Temple and Schur bounds for Fe₄ as a butterfly

All 4 sites are Fe³⁺ (s = 5/2). H = Σ J Sᵢ·Sⱼ over 5 bonds (model values, cm⁻¹):
J = 45 on 1–3
J = 40 on 2–3, 2–4
J = 36 on 1–4
J = 30 on 1–2
Bound E(S), the lowest energy of total spin S, and find the ground state's spin.

Bounds are rounded outwards (lower ones down, upper ones up), and the squared elements w and the terms of Schur's sum are rounded up. Errors and differences come from the printed numbers.

With S(…) summing spins, H is H₀ = 30 S₁·S₂ + 40 S(1,2)·S(3,4) plus V = 5 S₁·S₃ − 4 S₁·S₄. If S(1,2) and S(3,4) have spins a and b, H₀ has Kambe's levels ε = −5 a(a+1) − 20 b(b+1) + 20 S(S+1) − 262.5. Piece by piece,
  5 S₁·S₃ ≥ −5×(5/2)×(5/2 + 1) = −43.75
  −4 S₁·S₄ ≥ −4×(5/2)×(5/2) = −25
So V ≥ −43.75 − 25 = −68.75.

By Weyl, a sector's nth level is at least its nth ε − 68.75; ρ is this bound for n = 2. Its first Kambe state has ⟨H⟩ = η ≥ E, where each bond of V adds J × projection factors × the dot product of the groups it joins. V's squared elements w to other states follow from 6j symbols, and only nonzero ones are listed. Temple gives E ≥ η − Σw/(ρ − η) if η < ρ. The Schur complement gives E ≥ L if L < ρ and Σ w/(ε − 68.75 − L) ≤ η − L.

S = 0, 6 multiplets: (a, b) = (5, 5) at ε = −1012.5, (4, 4) at −762.5, (3, 3) at −562.5, (2, 2) at −412.5, …
  η = −1012.5 + 5×(1/2)×(1/2)×(−30) − 4×(1/2)×(1/2)×(−30) = −1020, and ρ = −831.25.
  To (4, 4) at −762.5: w = (5 + 4)²×275/144 < 154.7
  Temple: E ≥ −1020 − 154.7/188.75 ≥ −1020.820.
  Schur: L = −1020.817 works, as 154.7/189.567 ≤ 0.8161 ≤ 0.817.

S = 1, 15 multiplets: (a, b) = (5, 5) at ε = −972.5, (4, 5) at −922.5, (5, 4) at −772.5, (4, 4) at −722.5, …
  η = −972.5 + 5×(1/2)×(1/2)×(−29) − 4×(1/2)×(1/2)×(−29) = −979.75, and ρ = −991.25.
  To (4, 5) at −922.5: w = (5 − 4)²×3/8 = 0.375
  To (5, 4) at −772.5: w = (5 + 4)²×3/8 = 30.375
  To (4, 4) at −722.5: w = (5 + 4)²×11/6 = 148.5
  Temple fails, as η ≥ ρ.
  Schur: L = −991.286 works, as 0.375/0.036 + 30.375/150.036 + 148.5/200.036 ≤ 10.4167 + 0.2025 + 0.7424 = 11.3616 ≤ 11.536.

Diagonalization certifies −1020.61389 ≤ E(0) ≤ −1020.61388. Errors from that upper end, relative to η − E ≈ −1020 + 1020.61388 = 0.61388, with Schur and Ritz keeping the lowest Kambe states exactly:
  Weyl: ≥ −1081.25 (9878%)
  Temple: ≥ −1020.820 (34%)
  1 state: ≥ −1020.817 (33%), ≤ −1020 (100%)
  2 states: ≥ −1020.61435 (0.077%), ≤ −1020.6111 (0.45%)
  3 states: ≥ −1020.61389 (<0.01%), ≤ −1020.61387 (<0.01%)

For other spins Weyl gives E(2) ≥ −961.25 from (5, 5), E(3) ≥ −841.25 from (5, 5), E(4) ≥ −681.25 from (5, 5), and no less for the rest. So S = 0 is lowest, by between −991.286 + 1020.61388 = 29.32788 and −979.75 + 1020.61389 = 40.86389 cm⁻¹.